Choosing N-representability conditions beyond P, Q and G: 7 electrons in 6 orbitals of NiC⁻ at 2.70 Å

NiC⁻, with its nuclei 2.70 Å apart along z. We keep 7 electrons in 6 localized ROHF/def2-TZVP orbitals of the doublet, and freeze the other 28. Filled in the mean field: 1 = s(C), 2 = pz(C), 3 = s(Ni). Half filled: 4 = py(C). Empty: 5 = px(C), 6 = dz²(Ni).

H = Σ h_pq E_pq + ½ Σ (pq|rs)(E_pq E_rs − δ_qr E_ps), where E_pq = a_p†a_q + b_p†b_q, and a and b annihilate up and down electrons. Our bounds are for this finite model, defined by these rounded integrals, with h_pq = h_qp, (pq|rs) = (qp|rs) = (rs|pq) and all others zero. Repulsion integrals under 2 were replaced by their mean field. All energies are in millihartree.
h11 = −2624, h22 = −2141, h33 = −1201, h44 = −2213, h55 = −2342, h66 = −1453, h12 = 28, h13 = −139, h16 = 61, h23 = 134, h26 = −104, h36 = 44
(11|11) = 542, (11|22) = 469, (11|33) = 165, (11|44) = 508, (11|55) = 552, (11|66) = 221, (22|22) = 445, (22|33) = 178, (22|44) = 427, (22|55) = 460, (22|66) = 254, (33|33) = 284, (33|44) = 159, (33|55) = 159, (33|66) = 354, (44|44) = 514, (44|55) = 501, (44|66) = 207, (55|55) = 609, (55|66) = 210, (66|66) = 904
(12|12) = 95, (13|13) = 4, (14|14) = 102, (15|15) = 112, (16|16) = 7, (23|23) = 7, (24|24) = 22, (25|25) = 24, (26|26) = 29, (36|36) = 13, (45|45) = 28, (46|46) = 2, (56|56) = 2
(11|12) = 9, (11|13) = 29, (11|16) = −21, (11|23) = −25, (11|26) = 51, (11|36) = −8, (22|12) = 5, (22|13) = 25, (22|16) = −11, (22|23) = −26, (22|26) = 35, (22|36) = −9, (33|12) = −28, (33|13) = −10, (33|16) = 5, (33|23) = 3, (33|26) = −30, (33|36) = −7, (44|12) = 11, (44|13) = 26, (44|16) = −19, (44|23) = −23, (44|26) = 45, (44|36) = −7, (55|12) = 15, (55|13) = 29, (55|16) = −22, (55|23) = −24, (55|26) = 52, (55|36) = −7, (66|12) = −48, (66|13) = −9, (66|16) = 27, (66|23) = −2, (66|26) = −107, (66|36) = −62
(12|13) = −3, (12|16) = 16, (12|23) = 11, (12|26) = 11, (12|36) = 3, (13|16) = −2, (13|23) = −4, (13|26) = 5, (14|24) = 5, (14|34) = 8, (14|46) = −7, (15|25) = 7, (15|35) = 7, (15|56) = −8, (16|23) = 2, (16|26) = −9, (16|36) = −3, (24|46) = 4, (25|56) = 5, (26|36) = 9

How cheaply can we bound the energy E of the lowest doublet to within 2? The variational 2-RDM (two-electron reduced density matrix) lower bound, or bootstrap, is a semidefinite program. Its unknowns are the one- and two-body moments (expectation values), and it minimizes ⟨H⟩ under conditions that the true state meets. The moments that it finds, the minimizer, need not be those of any state. They can be taken real, and averaged over spin rotations and the changes of orbitals' signs that leave H unchanged. For an open shell, averaging over rotations makes the program smaller but the bound weaker. We start with the sum rules ⟨N⟩ = 7, ⟨E_pq N⟩ = 7⟨E_pq⟩ and ⟨S²⟩ = ¾, and with ⟨O†O⟩ ≥ 0 for every O that removes two electrons (the P condition), adds two (Q) or moves one (G). At each step we try further conditions, going on to larger ones, up to a limit, if none gains much. We shortlist them by their results, and from that list keep the cheapest that meets the target, or else the cheapest that gains at least nine tenths as much as the best.

For orbital 1, say, α1 = a1†a1, β1 = b1†b1, α1′ = 1 − α1, n1 = E11, m1 = 2 − n1, q1 = n1 − 1, S1 is its spin, and z1 and s1 project on zero and single occupation. A configuration lists the number of electrons in each orbital. The upper bound comes from a trial state, here the lowest doublet eigenvector, at −7792.89. Its main configurations, with their weights rounded down, are 222100 97.0%, 022120 1.6%, 202120 0.56%, 212101 0.24%, 221101 0.11%, 202102 0.08%. Numbers are computed in floating point unless they are called proved. Proved bounds are rounded outwards. Unproved energies and gains can be off by 1 in their last digit, as we round them so that they add up. Working uses the printed numbers, an expectation value given without working uses the unrounded moments, and a 0 may be a small number rounded.

Step 1. P, Q and G give −7818.40, which leaves a gap of 25.51. We show a few of the moments, rounded, in units of 10⁻³. We mostly pick ones that differ a lot from the trial state's, or that a test below depends on.
moment | meaning | trial state | minimizer
m2 | holes in pz(C) | 17 | 860
n5 | electrons in px(C) | 47 | 812
m2n6 | holes in pz(C) times electrons in dz²(Ni) | 8 | 559
m3n6 | holes in s(Ni) times electrons in dz²(Ni) | 5 | 375
S2·S6 | spin correlation of pz(C) and dz²(Ni) | −1 | −254
S4·S6 | spin correlation of py(C) and dz²(Ni) | −3 | −289
E62 | an electron from pz(C) to dz²(Ni) | −48 | −290
Against the trial state, the minimizer changes the terms of H that move no electrons by +42.7. Among the others, it saves most on moving an electron from pz(C) to dz²(Ni) (−51.9), then an electron from pz(C) to s(Ni) (−15.8).

Erdahl's T2 condition is ⟨O†O + OO†⟩ ≥ 0 for any sum O of products of a creator followed by two annihilators. The three-body terms cancel. The negative eigenvalues of the whole T2 matrix, over spin orbitals, add up to −3603 in those units, with most weight on products of the orbitals 6†46 (8%), 6†26 (7%), 6†56 (5%) and 3†34 (5%).

To find the numbered tests, we scan thousands of simple inequalities at the minimizer, and pick a few that it breaks, favouring short ones with a large estimated gain. For contrast, we sometimes add one that it meets.

(1) The spin of dz²(Ni) can't pair fully with pz(C), py(C) and px(C) at once. They have spin j ≤ 3/2, and its product with a spin ½ is at least −(j + 1)/2. So S6·(S2 + S4 + S5) ≥ −(5/4) s6.
⟨(5/4) s6 + S2·S6 + S4·S6 + S5·S6⟩ = (5/4)(424) + (−254) + (−289) + (−217) = −230, which is impossible. The trial state gives 1.6.

(2) X = α2′ + α3′ − α6 takes integer values, so X(X − 1) ≥ 0.
⟨½X(X − 1)⟩ = ⟨α6 + α2′α3′ − α2′α6 − α3′α6⟩ = 230 + 15 − 224 − 66 = −45, which is impossible. The trial state gives 1.

(3) Let T = S3 + S6, the spin of s(Ni) and dz²(Ni), and R = S − T. They must couple to spin ½, so T·S = ½(S² + T² − R²) is 0 if T² = 0, and otherwise has these ranges: T² = ¾, −¼ to ¾; T² = 2, −½ to 1. So T² + 3 T·S ≥ 0.
⟨T²⟩ = ⟨¾ s3 + ¾ s6 + 2 S3·S6⟩ = ¾(353) + ¾(424) + 2(83) ≈ 749
⟨T·R⟩ = ⟨S1·S3 + S2·S3 + S3·S4 + S3·S5 + S1·S6 + S2·S6 + S4·S6 + S5·S6⟩ = −2 + (−210) + (−211) + (−217) + 2 + (−254) + (−289) + (−217) = −1398
With T·S = T² + T·R, ⟨T² + 3 T·S⟩ = ⟨4 T² + 3 T·R⟩ = 4(749) + 3(−1398) = −1198, which is impossible. The trial state gives 6.2.

T2′ extends T2 by letting each of its two squares add its own single annihilators, on any of the same orbitals, to O. Braces limit O to some orbitals. Three sets in braces give the orbitals for each of O's three factors. We can ask that a few orbitals have a positive reduced density matrix, with only the electron numbers and spins that the other orbitals can complete. Its higher moments are new unknowns, shared with any other condition on those orbitals. The Brillouin conditions are ⟨[H, E_pq]⟩ = 0, which holds in any eigenstate.
A condition's cost is its number of Lagrange multipliers: one for an equation or inequality, and r(r + 1)/2 for each spin block with r rows, which makes 2034 for P, Q and G. Its least eigenvalue is that of its matrix at the current minimizer, in the moments' units, with a row for each distinct product of operators. Its gain is the rise in the bound when we add it and solve again. A density matrix has a row for each allowed state. Higher moments are chosen to make the least eigenvalue as large as possible, even where kept conditions share them.
To search for good orbitals for a type of condition, we estimate the gains of many choices, solve with up to three of the most promising, and list the best. Other candidates may just take the orbitals of a numbered test. In all we solve with 15 conditions, and list 9.
condition | cost | least eigenvalue | gain
(1) alone | 1 | – | 3.92
(3) alone | 1 | – | 9.78
(2) alone | 1 | – | 3.06
Brillouin conditions | 15 | – | 0.00
(3) for every choice of orbitals | 15 | – | 11.31
T2 on {4,5}†{6}{2,3} | 46 | −29 | 2.01
T2′ on {4,6} | 81 | −19 | 0.12
density matrix of {2,3,6} | 104 | −4.5 | 8.32
density matrices of {2,3,6} and {2,4,6} | 208 | −6.6 | 9.44
Nothing comes from the Brillouin conditions, since P, Q and G are the same in any orbitals, so that no rotation of the minimizer can lower its energy. We keep (3) for every choice of orbitals, and the gap falls to 14.20.

Step 2.
moment | meaning | trial state | minimizer
m2 | holes in pz(C) | 17 | 643
n5 | electrons in px(C) | 47 | 618
m3q4 | holes in s(Ni) times excess electrons in py(C) | 0 | 66
S5·S6 | spin correlation of px(C) and dz²(Ni) | 0 | −198
E62 | an electron from pz(C) to dz²(Ni) | −48 | −292

T1 is like T2, but for products of three annihilators. The negative eigenvalues of T1 add up to −827, led by 236 (12%), 346 (10%), 255 (7%) and 344 (7%). Those of T2 add up to −3089, led by 2†24 (5%), 2†26 (4%), 2†34 (4%) and 6†25 (4%).

(4) X = m3 − q4, or 3 less the electrons in s(Ni) and py(C), takes integer values, so X² ≥ X.
⟨X⟩ = ⟨m3 − q4⟩ = 390 − (−10) = 400
⟨X²⟩ = ⟨1 + m3 + 2 z3 − s4 − 2 m3q4⟩ = 1000 + 390 + 2(5) − 966 − 2(66) = 302
⟨½X(X − 1)⟩ = ½(302) − ½(400) = −49, which is impossible. The trial state gives 0.5.

(5) While dz²(Ni) holds one electron, the other orbitals have spin 0 or 1, to make ½ in all. Then S6·S = ½(S² + S6² − (S − S6)²) is ¾ or −¼. So S6·S ≥ −¼ s6.
⟨S6·S⟩ = ⟨¾ s6 + S1·S6 + S2·S6 + S3·S6 + S4·S6 + S5·S6⟩ = ¾(440) + 7 + (−196) + 85 + (−166) + (−198) = −138
⟨¼ s6 + S6·S⟩ = ¼(440) + (−138) = −28, which is impossible. The trial state gives 0.7.

We solve with 13 conditions, and list 9.
condition | cost | least eigenvalue | gain
(3) alone | 1 | – | 0.00
(5) for every choice of orbitals | 6 | – | 0.62
Brillouin conditions | 15 | – | 0.03
(4) for every choice of orbitals | 15 | – | 0.19
density matrix of {1,6} | 15 | −2.3 | 0.12
density matrix of {3,4} | 15 | −6.1 | 0.19
density matrices of {1,2,4} and {2,3,6} | 208 | −3.6 | 4.62
T1 on {1,2,3,6} | 220 | −46 | 4.57
T2 on {4,5}†{2,6}{1,2,3} | 308 | −53 | 0.50
The last addition has cut the gain of (3) from 9.78 to 0.00. We keep the density matrices of {1,2,4} and {2,3,6}, and the gap falls to 9.58.

Step 3. The unit is now 10⁻⁴.
moment | meaning | trial state | minimizer
m2 | holes in pz(C) | 171 | 5666
n5 | electrons in px(C) | 468 | 6083
z1 | s(C) empty | 171 | 164
S1·S6 | spin correlation of s(C) and dz²(Ni) | 1 | 83
E62 | an electron from pz(C) to dz²(Ni) | −477 | −2610

The negative eigenvalues of T1 add up to −5460, led by 246 (11%), 344 (10%), 346 (9%) and 255 (9%). Those of T2 add up to −20028, led by 2†24 (5%), 6†46 (4%), 4†26 (4%) and 2†36 (4%).

(6) The spin of dz²(Ni) can couple to s(C) only while that holds one electron, and S1·S6 is −¾ in a singlet and ¼ in a triplet. So S1·S6 ≤ ¼ s1.
⟨¼ s1 − S1·S6⟩ = ¼(162) − 83 = −42.5, which is impossible. The trial state gives 2.4.

Doublet or quartet limits O to that spin.
We solve with 26 conditions, and list 12. From a long list like this one we also drop some at random, but never the best of all.
condition | cost | least eigenvalue | gain
density matrix of {1,6} | 15 | −27 | 0.18
(6) for every choice of orbitals | 30 | – | 0.12
density matrices of {1,2,6} and {1,3,6} | 208 | −9.6 | 1.05
T1 on {1,2,3,6} | 220 | −129 | 1.22
T1 on {1,3,4,5} | 220 | −189 | 0.54
T2 on {1,4}†{2,6}{1,2,3} | 308 | −496 | 0.74
density matrices of {1,2,6}, {1,3,6} and {4,5,6} | 312 | −11 | 1.17
T2′ on {2,3,6}†{4}{1,2,3,6} | 673 | −916 | 0.62
T1 on {1,2,3,5,6} | 875 | −343 | 2.24
quartet T2 on {1,2,3,4,6} | 1275 | −365 | 1.22
T1 on {1,4,6}{2,3,5}{2,3,4,6} | 1347 | −557 | 2.09
T2 on {1,2,3,6}†{1,2,4}{2,4,6} | 1896 | −510 | 1.74
We keep T1 on {1,2,3,5,6}, and the gap falls to 7.34.

Step 4.
moment | meaning | trial state | minimizer
m2 | holes in pz(C) | 171 | 4891
n5 | electrons in px(C) | 468 | 5258
q4n6 | excess electrons in py(C) times electrons in dz²(Ni) | 0 | 590
S3·S4 | spin correlation of s(Ni) and py(C) | −1 | −1640
E62 | an electron from pz(C) to dz²(Ni) | −477 | −2176
Against the trial state, the minimizer changes the terms of H that move no electrons by +43.5. Among the others, it saves most on moving an electron from pz(C) to dz²(Ni) (−31.5), then an electron from pz(C) to s(Ni) (−12.8), then an electron from s(C) to s(Ni) (−9.6).

The negative eigenvalues of T1 add up to −2953, led by 246 (15%), 345 (13%), 245 (12%) and 344 (9%). Those of T2 add up to −12436, led by 4†26 (8%), 2†24 (7%), 6†46 (6%) and 2†34 (5%).

(7) While s(Ni) holds one electron, the other orbitals have spin 0 or 1, to make ½ in all. Then S3·S = ½(S² + S3² − (S − S3)²) is ¾ or −¼. So S3·S ≥ −¼ s3.
⟨S3·S⟩ = ⟨¾ s3 + S1·S3 + S2·S3 + S3·S4 + S3·S5 + S3·S6⟩ = ¾(3280) + 15 + (−1375) + (−1640) + (−1143) + 659 = −1024
⟨¼ s3 + S3·S⟩ = ¼(3280) + (−1024) = −204, which is impossible. The trial state gives 13.2.

(8) An orbital that is empty or doubly occupied acts as a spin ½ (Anderson's pseudospin), which adding a pair flips. W = ¼[(n4 − 1)(n6 − 1) + (E46² + E64²)] is a product of the pseudospins of py(C) and dz²(Ni). It is ¼ or −¾ if neither is singly occupied, and otherwise 0. So W ≤ ¼(1 − s4).
⟨¼(1 − s4) − W⟩ = ⟨¼ + ¼ q4 − ¼ s4 − ¼ q4n6 − ½ E64²⟩ = 2500 + ¼(−131) − ¼(9358) − ¼(590) − ½(96) ≈ −68, which is impossible. The trial state gives 0.

Three-positivity is ⟨O†O⟩ ≥ 0 for every O with terms of degree one and three, with the three-body moments as new unknowns. A triangle inequality says that the probabilities of an occupation pattern on three spin orbitals and of its opposite have a nonnegative sum.
We solve with 19 conditions, and list 11.
condition | cost | least eigenvalue | gain
(7) for every choice of orbitals | 6 | – | 0.83
Brillouin conditions | 15 | – | 0.07
density matrix of {4,6} | 15 | −56 | 0.16
(8) for every choice of orbitals | 30 | – | 0.05
all triangle inequalities | 440 | −47 | 0.01
T2′ on {2,3,6}†{4}{2,4,5,6} | 541 | −601 | 0.66
T2′ on {1,3,6} | 606 | −56 | 0.19
T1 on {1,2,3,4,6} | 875 | −412 | 0.62
three-positivity on {1,2,6} | 1094 | −35 | 0.26
T1 on {1,4,6}{2,3,5}{2,3,4,6} | 1347 | −393 | 0.79
density matrices of {1,2,3,6} and {2,3,4,6} | 1692 | −24 | 4.41
We keep the density matrices of {1,2,3,6} and {2,3,4,6}, and the gap falls to 2.93.

Step 5.
moment | meaning | trial state | minimizer
m2 | holes in pz(C) | 171 | 3198
n5 | electrons in px(C) | 468 | 3608
E62 | an electron from pz(C) to dz²(Ni) | −477 | −1513
E41E34 | electrons from s(C) to py(C) and from py(C) to s(Ni) | −8 | −425
E41E64 | electrons from s(C) to py(C) and from py(C) to dz²(Ni) | 206 | 1282

The negative eigenvalues of T1 add up to −463, led by 145 (40%), 345 (14%), 245 (12%) and 155 (7%). Those of T2 add up to −1359, led by 1†14 (18%), 1†16 (12%), 6†45 (10%) and 1†15 (8%).

(9) This tests the amplitude for moving an electron from s(C) to s(Ni) with the T2 operators u = b1†a1b4, v = b1†a3b4, w = b3†a1b4 and x = a6†a1a4, writing (u,v) for ⟨u†v + vu†⟩.
(u,u) = ⟨α1β1′β4 + α1′β1β4′⟩ = ⟨α1′ − α1′β1′ − α1′β4 + β1′β4⟩ = 209 − 159 − 121 + 115 = 44
(v,v) = ⟨β1′α3β4 + β1α3′β4′⟩ = ⟨α3′ − β1′α3′ + β1′β4 − α3′β4⟩ = 1054 − 45 + 115 − 256 = 868
(w,w) = ⟨α1β3′β4 + α1′β3β4′⟩ = ⟨α1′ − α1′β3′ − α1′β4 + β3′β4⟩ = 209 − 45 − 121 + 837 = 880
(x,x) = ⟨α1α4α6′ + α1′α4′α6⟩ = ⟨α4 − α1′α4 + α1′α6 − α4α6⟩ = 4928 − 115 + 70 − 260 = 4623
(u,v) = ⟨−a3†a1 + a3†a1β1′ + a3†a1β4⟩ = −203 + (−4) + 66 = −141
(u,w) = ⟨b3†b1α1′ − b3†b1β4⟩ = −4 − 139 = −143
(u,x) = ⟨a6†b4†b1a4⟩ = 446
(v,w) = ⟨−a3†b3†b1a1⟩ = 0
(v,x) = 0
(w,x) = ⟨a6†b4†b3a4⟩ = −497
For O = 15u + 2v + 2w − x, (O,O) = 225(44) + 4(868) + 4(880) + 4623 + 60(−141) + 60(−143) − 30(446) + 8(0) − 4(0) − 4(−497) = −6917, which is impossible. The trial state gives 4848. Mixing in 6917/11765 ≈ 59% of the trial state would repair it, so alone it can close at most that much of the gap.

(10) Let F be the part of H on s(C) and px(C), with the mean field of electrons outside (2 in orbital 2, 2 in orbital 3, 1 in orbital 4), which makes h11 = −998, h55 = −641 and h15 = 0.
Diagonalizing it for each number of electrons and spin that can occur there, and rounding down to eighths, shows that F is at least: (0, 0) 0, (1, ½) −998, (2, 0) −1469.75, (2, 1) −1199, (3, ½) −1103, (4, 0) −143.
With X = n1 + n5 − 2 and T = S1 + S5, it follows that F ≥ L = −1470.25 − 52 X + 318 X² + 135 T². This is a subsystem constraint.
As plain numbers, the minimizer has ⟨F⟩ = −1346, ⟨X⟩ = 0.3189, ⟨X²⟩ = 0.3322 and ⟨T²⟩ = 0.2578, so ⟨F − L⟩ = −1346 + 1470.25 + 52(0.3189) − 318(0.3322) − 135(0.2578) ≈ 0.39, so it holds. The trial state gives 1.77.

We solve with 16 conditions, and list 9.
condition | cost | least eigenvalue | gain
(9) alone | 1 | – | 0.33
(7) for every choice of orbitals | 6 | – | 0.36
T2′ on {1,2} | 81 | 15 | 0.00
T1 on {1,2,4,5} | 220 | −81 | 0.28
all triangle inequalities | 440 | 19 | 0.00
T2′ on {1,3,6}†{1,4}{3,4} | 480 | −67 | 0.76
density matrix of {1,3,4,6} | 846 | −3.0 | 1.39
three-positivity on {1,3,5} | 1094 | −53 | 0.45
T2 on {1,3,6}†{4,5}{1,2,3,6} | 1476 | −102 | 1.49
We keep the density matrix of {1,3,4,6}, and the gap falls to 1.54.

These five additions cost 3636, and meet the target. Leaving out each addition in turn would lose 5.43, 0.24, 0.71, 4.45 and 1.39. So the density matrices of {1,2,4} and {2,3,6}, the costliest that the target can spare, could now be dropped, which would save 208 and leave a gap of 1.78. For comparison, P, Q and G would leave 12.26 with all of T1 at a cost of 2695, or 4.85 with all of T2′ at a cost of 30201.

For the member of the multiplet with Sz = S, which S₊ annihilates, instead of the average over rotations, P, Q and G alone would cost 5772 and leave an energy gap of 12.01.

For the conditions that we kept, the Lagrange multipliers write H as a constant plus terms with nonnegative expectation values (a sum-of-squares certificate, too long to print). Rounding them and the trial state, checking in exact arithmetic and rounding the result outwards proves −7794.43 ≤ E ≤ −7792.88.
Evaluating the certificate in the trial state shows where the remaining gap is, rounded so as to add up: 0.38 in P, 0.17 in Q, 0.18 in G, 0.10 in (3) for every choice of orbitals, 0.02 in the density matrices of {1,2,4} and {2,3,6}, 0.15 in T1 on {1,2,3,5,6}, 0.41 in the density matrices of {1,2,3,6} and {2,3,4,6} and 0.13 in the density matrix of {1,3,4,6}.